Quantum Max Cut on a graph with 6 vertices and 6 edges

On 6 qubits, hᵢⱼ = (1 − SWAPᵢⱼ)/2 projects on a singlet. Bound the top eigenvalue λ of Σ hᵢⱼ over the 6 edges 1–2, 2–3, 2–5, 2–6, 3–4, 5–6.

Bounds are rounded outwards (lower ones down, upper ones up). Percentages come from the printed bounds, and the share of λ that the matching achieves is rounded down.

Any state's score bounds λ from below. A maximum cut, {1,3,5,6} | {2,4}, misses 5–6, and scores 5/2 as a product state. Singlets on the matching 1–2, 3–4, 5–6 leave 1/4 on the other edges, and score 3 + 3/4 = 3.75.

From above, a star of d edges has Σh ≤ (d+1)/2, so the positive parts of 2⟨h⟩ − 1 form a fractional matching. Its dual, yᵢ + yⱼ ≥ 1 with y = 1 on {2,3,6} (0 elsewhere), gives λ ≤ (6 + 3)/2 = 4.5.

Squares of Hermitian operators are nonnegative, and expand by h² = h and {hᵢⱼ, hᵢₖ} = (hᵢⱼ + hᵢₖ − hⱼₖ)/2.
  (6 − 5h₁₂ − 2h₂₃)² = 36 − 30h₁₂ − 15h₂₃ − 5h₁₃, weight 1
  (6 − 2h₂₃ − 5h₃₄)² = 36 − 15h₂₃ − 30h₃₄ − 5h₂₄, weight 1
  (3 − 2(h₂₅ + h₂₆ + h₅₆))² = 9 − 6(h₂₅ + h₂₆ + h₅₆), weight 5
The weighted sum is ≥ 0, with constant 36 + 36 + 5×9 = 117. Dropping non-edges, each coefficient of −h should reach 30:
  1–2: 30
  2–3: 2×15 = 30
  2–5, 2–6: 5×6 = 30
  3–4: 30
  5–6: 5×6 = 30
So λ ≤ 117/30 = 3.9.

Diagonalization certifies 3.86602 ≤ λ ≤ 3.86603. Measured from the lower end, the stars are 16% off and these squares 0.88%. At level k of a hierarchy, a semidefinite program finds the best sum of squares of degree-k polynomials in Paulis or swaps:
  Pauli level 1 (11 moments): λ ≤ 4.8751, 26% off
  swap level 1 (38 moments): λ ≤ 3.86603, <0.001% off
  Pauli level 2 (38 moments): λ ≤ 3.86603, <0.001% off
  swap level 2 (47 moments): λ ≤ 3.86603, <0.001% off

Total spin 3 scores 0. For each lower total spin S, the top eigenvalue, and its bound from swap level 1 with ⟨hS²⟩ = S(S+1)⟨h⟩ imposed:
  S = 2, irrep [5,1], dimension 6 − 1 = 5: x/2 ≈ 2.543, where x³ − 8x² + 16x − 6 = 0; bound 2.544
  S = 1, irrep [4,2], dimension 15 − 6 = 9: x/2 ≈ 3.347, where x³ − 12x² + 40x − 30 = 0; bound 3.349
  S = 0, irrep [3,3], dimension 20 − 15 = 5: x/2 ≈ 3.866, where x² − 12x + 33 = 0; bound 3.867
Only S = 0 has a bound reaching λ.

By the printed squares alone, the matching achieves 3.75/3.9 ≥ 96.1% of λ.